A sum of squares for free fermions on a Möbius ladder of four rungs

The c are fermion operators, and n = c†c. There are N particles. Enclose the lowest eigenvalue E₀ of
  H = −(c†₁c₂ + c†₁c₅ + c†₁c₈ + c†₂c₃ + c†₂c₆ + c†₃c₄ + c†₃c₇ + c†₄c₅ + c†₄c₈ + c†₅c₆ + c†₆c₇ + c†₇c₈ + h.c.); N = 4

Bounds are rounded outwards (lower ones down, upper ones up). Unless stated otherwise, percentages come from the rounded numbers as printed.

The aim is to write the energy as a constant plus squares A†A, whose means cannot be negative. H is unchanged by complex conjugation and the site permutations (1 2 3 4 5 6 7 8) and (1 3)(4 8)(5 7). Average the ground state over the group that these generate, and write ≃ between operators that then have equal means. Then H ≃ −16c†₁c₂ − 8c†₁c₅. Take
  A₁ = 3c₁ − 3c₂ + 3c₄ − 7c₅ + 7c₆ − 4c₇
    A₁†A₁ = 9n₁ + 9n₂ + 9n₄ + 49n₅ + 49n₆ + 16n₇ − (9c†₁c₂ − 9c†₁c₄ + 21c†₁c₅ − 21c†₁c₆ + 12c†₁c₇ + 9c†₂c₄ − 21c†₂c₅ + 21c†₂c₆ − 12c†₂c₇ + 21c†₄c₅ − 21c†₄c₆ + 12c†₄c₇ + 49c†₅c₆ − 28c†₅c₇ + 28c†₆c₇ + h.c.) ≃ 141n₁ − 214c†₁c₂ + 56c†₁c₃ + 102c†₁c₄ − 84c†₁c₅
  A₂ = 8c†₁ + 4c†₂ + 4c†₄ + 6c†₅ + 3c†₆ + 4c†₈
    A₂†A₂ = 157 − 64n₁ − 16n₂ − 16n₄ − 36n₅ − 9n₆ − 16n₈ − (32c†₁c₂ + 32c†₁c₄ + 48c†₁c₅ + 24c†₁c₆ + 32c†₁c₈ + 16c†₂c₄ + 24c†₂c₅ + 12c†₂c₆ + 16c†₂c₈ + 24c†₄c₅ + 12c†₄c₆ + 16c†₄c₈ + 18c†₅c₆ + 24c†₅c₈ + 12c†₆c₈ + h.c.) ≃ 157 − 157n₁ − 212c†₁c₂ − 112c†₁c₃ − 208c†₁c₄ − 152c†₁c₅
  (Σn − 4) ≃ −4 + 8n₁, whose mean is 0
Let W = 2A₁†A₁ + A₂†A₂ − 16(Σn − 4), and compare it with the energy term by term:
operator | coefficient in W | in 40H
c†₁c₂ | 2·(−214) − 212 = −640 | −640
c†₁c₅ | 2·(−84) − 152 = −320 | −320
n₁ | 2·141 − 157 − 16·8 = −3 | 0
c†₁c₄ | 2·102 − 208 = −4 | 0
c†₁c₃ | 2·56 − 112 = 0 | 0
1 | 157 − 16·(−4) = 221 | 0
So 40H ≃ W − 221 + 3n₁ + 4c†₁c₄. As ⟨W⟩ ≥ 0 and products of n's have means in [0, 1] and the other terms in [−½, ½], E₀ ≥ (−221 − 2)/40 = −5.575.

For an upper bound, take the product (unnormalized; a ket lists its sites' occupations, and its own creation operators stand in the order of those sites):
  2|11100⟩ + 3|11010⟩ + 2|11001⟩ + 3|10110⟩ + 3|10101⟩ + 2|10011⟩ + 2|01110⟩ + 3|01101⟩ + 3|01011⟩ + 2|00111⟩ on sites 1, 2, 3, 4 and 8, with ⟨c†₁c₂⟩ = ⟨c†₁c₈⟩ = ⟨c†₂c₃⟩ = ⟨c†₃c₄⟩ = ⟨c†₄c₈⟩ = 21/65
  2|100⟩ + 3|010⟩ + 2|001⟩ on sites 5, 6 and 7, with ⟨c†₅c₆⟩ = ⟨c†₆c₇⟩ = 6/17
The blocks are created one after another. Between two of them, hopping has mean 0, and densities are independent. This gives −10·(21/65) − 4·(6/17) = −1026/221 from the hopping. So ⟨H⟩ = −1026/221 ≤ −4.6425.

Hence −5.575 ≤ E₀ ≤ −4.6425, a gap of 20% of the energy that the trial state gains by hopping (4.643). Numerically (uncertified) E₀ ≈ −5.4142, so the upper bound has 83% of the slack. Of the unrounded lower bound's slack in the ground state, in shares rounded to add up, the squares in turn hold 18%, 25%, and the leftover terms 57%.